H₆⁵⁺ as a regular hexagon, lowest π state: a lower bound from the local energy of a combination of Slater functions

An electron moves around these fixed nuclei, with positions (x, y, z) in bohr:
  1: charge 1 at (3.2, 0, 0)
  2: charge 1 at (1.6, 2.77, 0)
  3: charge 1 at (−1.6, 2.77, 0)
  4: charge 1 at (−3.2, 0, 0)
  5: charge 1 at (−1.6, −2.77, 0)
  6: charge 1 at (1.6, −2.77, 0)
E is the lowest level that is odd in z. In atomic units, without the constant repulsion between the nuclei, H = −∇²/2 + V, where V is the sum over the nuclei of −(charge)/(distance from the nucleus). The lowest such state is χ = z times a positive function, as it has no nodes beyond those that its symmetry forces. Since ∇²χ = 0, ∇²(χf) = χΔf, where Δf = ∇²f + 2∇χ·∇f/χ.
A variational calculation with many Gaussians gives E ≈ −1.2516 (computed). The task is to prove a lower bound without a basis set.

Terms that are alike share a coefficient, and are written as sums:
  Σ is over all the nuclei
  Σ_K is over the pairs (1, 2), (1, 6), (2, 3), (3, 4), (4, 5) and (5, 6), 3.2 apart
  Σ_L is over the pairs (1, 4), (2, 5) and (3, 6), 6.4 apart
Inside a sum, a is the electron's distance from the first nucleus and b from the second. So |∇a| = 1 and Δa = 4/a, and c = ∇a·∇b is the cosine of the angle between the directions to the two nuclei. Also r² = x² + y² + z².

For a positive function P, which may have cusps but no kink across a surface, the local energy of φ = χP is
  W = Hφ/φ = V − ΔP/(2P).
For any state ψ of this symmetry, integration by parts gives ⟨ψ|H − W|ψ⟩ = ∫|∇ψ − ψ∇φ/φ|²/2 ≥ 0, so E ≥ inf W (Barta's inequality). If P is a linear combination of fixed functions, W ≥ a given bound is one linear constraint on the coefficients for each point, so the best bound comes from linear programs, and needs no integrals. Only a few constraints are active. Adding a multiple of f to P changes W at the rate ((V − W)f − Δf/2)/P. The sum of these rates, weighted by the active constraints' Lagrange multipliers, is the rate at which the best bound starts to change, so it gives the coefficient's sign. The exception is an f that outgrows P far away, as a negative coefficient would then make P negative. Limits are for ε → 0⁺. Where W diverges, the constraint is that its leading coefficient is not negative, and the rates are those of that coefficient. The rates use the printed coefficients. Multipliers and optimized values are only computed. The multipliers add up to 1, apart from those where W diverges, and negligible ones are left out. “Proved” means that P > 0 and W ≥ the bound were verified for all configurations by interval arithmetic on boxes, with 1/r as a coordinate far away, and with each pole bounded through its coefficient. Proved bounds are rounded down, and the gaps and their percentages come from the bounds and E as printed.

Far away, W tends to −k²/2 if P falls off as exp(−kr), so the bound can only approach E if k ≤ √(−2E) ≈ 1.58. Start with equal orbitals on all the nuclei, P = Σ(exp(−1.4a)). At a nucleus, W has a pole with coefficient 2.8/P minus the charge. For one nucleus of each kind:
  nucleus 1: P ≈ 1.024, coefficient 1.734
No pole is negative, and E ≥ −1.99 is proved, which leaves a gap of 0.74 to the computed E. W is lowest at (0, 0, 0), 3.2 from nuclei 1, 2, 3, 4, 5 and 6, which is constraint (1).

Each new term comes from a scan of simple ones, with exponents and constants sized from the variational calculation. Every candidate in turn is added, with all the coefficients roughly optimized, and is set aside if that fails or makes them very large. One of the rest is picked by how close its bound comes to the computed E, with a penalty for a long formula. The other candidates shown are sampled afterwards, favouring those that gain, but leaving out any that beat it or nearly tie. Pairs of the candidates shown are tried too, though some may be skipped. A pair is kept only if it looks clearly better than those tried that include the term picked and have no tiny coefficient. The search also tries dropping a term that it added earlier. These tries are reported only when they are adopted.

Round 1. About 50 candidates are tried for a term βf, including these:
  f = Σ_L(ab exp(−a − b)), Δf = Σ_L((4a/b + 4b/a − 6a − 6b + 2c + 2ab − 2ac − 2bc + 2abc) exp(−a − b)).
  f = Σ_L((a + b) exp(−0.7a − 0.7b)), Δf = Σ_L((4/a − 2.8(a + b)/a + 4/b − 2.8(a + b)/b − 2.8(1 + c) + 0.98(1 + c)(a + b)) exp(−0.7a − 0.7b)). It outgrows P far away, so β ≥ 0.
  f = Σ_L(exp(−0.7a − 0.7b)), Δf = Σ_L((−2.8/a − 2.8/b + 0.98(1 + c)) exp(−0.7a − 0.7b)).
  f = z² exp(−2√(5 + r²)), Δf = (6 + 4r²z²/(5 + r²) + 2r²z²/((5 + r²)√(5 + r²)) − 18z²/√(5 + r²)) exp(−2√(5 + r²)).
With all the coefficients optimized again:
  f | rate at (1) | best β | bound
  Σ_L(ab exp(−a − b)) | 0.80 | 2.4 | −1.47
  Σ_L((a + b) exp(−0.7a − 0.7b)) | 2.5 | 3.1 | −1.42
  Σ_L(exp(−0.7a − 0.7b)) | 0.49 | 14 | −1.39
  z² exp(−2√(5 + r²)) | −0.50 | −0.089 | −1.94
Keep Σ_L(exp(−0.7a − 0.7b)), so that P = Σ(exp(−1.4a)) + β Σ_L(exp(−0.7a − 0.7b)).
With β = 20, E ≥ −1.39 is proved, which leaves a gap of 0.14.
At the optimum, the active constraint is:
  (1) (2.7, 1.6, 1.5), 2.2 from nuclei 1 and 2: multiplier 1

Round 2. About 50 candidates are tried for a term γf, including these:
  f = Σ(a² exp(−1.4a)), Δf = Σ((10 − 11.2a + 1.96a²) exp(−1.4a)). It outgrows P far away, so γ ≥ 0.
  f = r² exp(−1.4√(5 + r²)), Δf = (10 + 1.96r⁴/(5 + r²) + 1.4r⁴/((5 + r²)√(5 + r²)) − 12.6r²/√(5 + r²)) exp(−1.4√(5 + r²)). It outgrows P far away, so γ ≥ 0.
  f = Σ_K(ab exp(−a − b)), Δf = Σ_K((4a/b + 4b/a − 6a − 6b + 2c + 2ab − 2ac − 2bc + 2abc) exp(−a − b)).
  f = Σ_L(exp(−a − b)), Δf = Σ_L((−4/a − 4/b + 2 + 2c) exp(−a − b)).
  f = z² exp(−2√(5 + r²)).
  f = Σ_K(ab exp(−0.7a − 0.7b)), Δf = Σ_K((4a/b + 4b/a − 1.4a(3 + c) − 1.4b(3 + c) + 2c + 0.98ab(1 + c)) exp(−0.7a − 0.7b)). It outgrows P far away, so γ ≥ 0.
  f = Σ_L(exp(−1.4b)/(10 + a) + exp(−1.4a)/(10 + b)), Δf = Σ_L((−5.6/(a(10 + b)) + 1.96/(10 + b) − 4/(b(10 + b)²) + 2.8c/(10 + b)² + 2/(10 + b)³) exp(−1.4a) + (−5.6/(b(10 + a)) + 1.96/(10 + a) − 4/(a(10 + a)²) + 2.8c/(10 + a)² + 2/(10 + a)³) exp(−1.4b)).
With all the coefficients optimized again:
  f | rate at (1) | best γ | bound
  Σ(a² exp(−1.4a)) | 0.45 | 0.029 | −1.381
  r² exp(−1.4√(5 + r²)) | 0.0075 | no gain (meaning under about 1% of what is left to gain)
  Σ_K(ab exp(−a − b)) | 0.15 | 1.2 | −1.333
  Σ_L(exp(−a − b)) | −0.00048 | −23 | −1.379
  z² exp(−2√(5 + r²)) | −0.0026 | −4.8 | −1.376
  Σ_K(ab exp(−0.7a − 0.7b)) | 0.33 | 0.029 | −1.382
  Σ_L(exp(−1.4b)/(10 + a) + exp(−1.4a)/(10 + b)) | 0.00020 | no gain
Keep Σ_K(ab exp(−a − b)), so that P = Σ(exp(−1.4a)) + β Σ_L(exp(−0.7a − 0.7b)) + γ Σ_K(ab exp(−a − b)).
With γ = 1 and β = 40, E ≥ −1.334 is proved, which leaves a gap of 0.082.

Round 3. About 45 candidates are tried for a term δf, including these:
  f = Σ(a² exp(−4a)), Δf = Σ((10 − 32a + 16a²) exp(−4a)).
  f = r² exp(−1.4√(20 + r²)), Δf = (10 + 1.96r⁴/(20 + r²) + 1.4r⁴/((20 + r²)√(20 + r²)) − 12.6r²/√(20 + r²)) exp(−1.4√(20 + r²)). It outgrows P far away, so δ ≥ 0.
  f = Σ_K(exp(−0.7a − 0.7b)/(a + b)), Δf = Σ_K((−2.8/(a(a + b)) − 2.8/(b(a + b)) + 0.98(1 + c)/(a + b) − 4/(a(a + b)²) − 4/(b(a + b)²) + 2.8(1 + c)/(a + b)² + 4(1 + c)/(a + b)³) exp(−0.7a − 0.7b)).
  f = Σ_K(ab exp(−2a − 2b)), Δf = Σ_K((4a/b + 4b/a − 12a − 12b + 2c + 8ab − 4ac − 4bc + 8abc) exp(−2a − 2b)).
  f = Σ_L((a − b) exp(−1.4a) + (b − a) exp(−1.4b)), Δf = Σ_L((4/a − 4/b − 8.4 + 5.6b/a + 1.96a − 1.96b + 2.8c) exp(−1.4a) + (−4/a + 4/b − 8.4 + 5.6a/b − 1.96a + 1.96b + 2.8c) exp(−1.4b)).
  f = Σ_K(ab exp(−0.7a − 0.7b)). It outgrows P far away, so δ ≥ 0.
  f = Σ_L((a + b) exp(−0.7a − 0.7b)). It outgrows P far away, so δ ≥ 0.
With all the coefficients optimized again:
  f | best δ | bound
  Σ(a² exp(−4a)) | no gain
  r² exp(−1.4√(20 + r²)) | 8.7 | −1.287
  Σ_K(exp(−0.7a − 0.7b)/(a + b)) | no gain
  Σ_K(ab exp(−2a − 2b)) | no gain
  Σ_L((a − b) exp(−1.4a) + (b − a) exp(−1.4b)) | 0.11 | −1.324
  Σ_K(ab exp(−0.7a − 0.7b)) | 0.14 | −1.297
  Σ_L((a + b) exp(−0.7a − 0.7b)) | 2.7 | −1.299
Keep r² exp(−1.4√(20 + r²)), so that P = Σ(exp(−1.4a)) + β Σ_L(exp(−0.7a − 0.7b)) + γ Σ_K(ab exp(−a − b)) + δr² exp(−1.4√(20 + r²)).
With δ = 9, γ = 2.6 and β = 40, E ≥ −1.288 is proved, which leaves a gap of 0.036.
At the optimum, the active constraints are:
  (1) (2.1, 0, 2.4), 2.6 from nucleus 1: multiplier 0.72
  (2) (2.5, 0.93, 0), 1.2 from nucleus 1: multiplier 0.28

Round 4. So far k = 1.4. Try other values in P = Σ(exp(−ka)) + β Σ_L(exp(−0.5ka − 0.5kb)) + γ Σ_K(ab exp(−a − b)) + δr² exp(−k√(20 + r²)), optimizing the coefficients for each:
  k = 1.1: −1.365
  k = 1.2: −1.319
  k = 1.3: −1.289
  k = 1.4: −1.287
  k = 1.5: set aside (meaning that the optimization failed, or made a coefficient far larger)
So k stays at 1.4.

Round 5. About 45 candidates are tried for a term ηf, including these:
  f = Σ(a² exp(−2a)), Δf = Σ((10 − 16a + 4a²) exp(−2a)).
  f = Σ_K(b exp(−1.4a) + a exp(−1.4b)), Δf = Σ_K((4/b − 5.6b/a + 1.96b − 2.8c) exp(−1.4a) + (4/a − 5.6a/b + 1.96a − 2.8c) exp(−1.4b)).
  f = Σ_K(exp(−0.7a − 1.4b) + exp(−1.4a − 0.7b)), Δf = Σ_K((−2.8/a − 5.6/b + 2.45 + 1.96c) exp(−0.7a − 1.4b) + (−5.6/a − 2.8/b + 2.45 + 1.96c) exp(−1.4a − 0.7b)).
  f = Σ_L((a − b) exp(−1.4a) + (b − a) exp(−1.4b)).
  f = Σ_L((a − b)² exp(−0.7a − 0.7b)), Δf = Σ_L((8(a − b)/a − 2.8(a − b)²/a − 8(a − b)/b − 2.8(a − b)²/b + 4(1 − c) + 0.98(1 + c)(a − b)²) exp(−0.7a − 0.7b)).
With all the coefficients optimized again:
  f | rates at (1), (2) | weighted sum | best η | bound
  Σ(a² exp(−2a)) | −0.0084, 0.0088 | −0.0036 | −0.46 | −1.285
  Σ_K(b exp(−1.4a) + a exp(−1.4b)) | −0.10, −0.12 | −0.11 | −0.061 | −1.282
  Σ_K(exp(−0.7a − 1.4b) + exp(−1.4a − 0.7b)) | −0.0079, 0.092 | 0.020 | 0.65 | −1.283
  Σ_L((a − b) exp(−1.4a) + (b − a) exp(−1.4b)) | 0.12, −0.13 | 0.05 | 0.072 | −1.282
  Σ_L((a − b)² exp(−0.7a − 0.7b)) | −0.0045, 0.080 | 0.019 | 6.6 | −1.277
Keep Σ_L((a − b)² exp(−0.7a − 0.7b)), so that P = Σ(exp(−1.4a)) + β Σ_L(exp(−0.7a − 0.7b)) + γ Σ_K(ab exp(−a − b)) + δr² exp(−1.4√(20 + r²)) + η Σ_L((a − b)² exp(−0.7a − 0.7b)).
With η = 6, δ = 50, γ = 8 and β = 229, E ≥ −1.278 is proved, which leaves a gap of 0.026.

In all, P = Σ(exp(−1.4a)) + 229 Σ_L(exp(−0.7a − 0.7b)) + 8 Σ_K(ab exp(−a − b)) + 50r² exp(−1.4√(20 + r²)) + 6 Σ_L((a − b)² exp(−0.7a − 0.7b))
gives E ≥ −1.278. The gap is 2.1% of the binding energy, −E.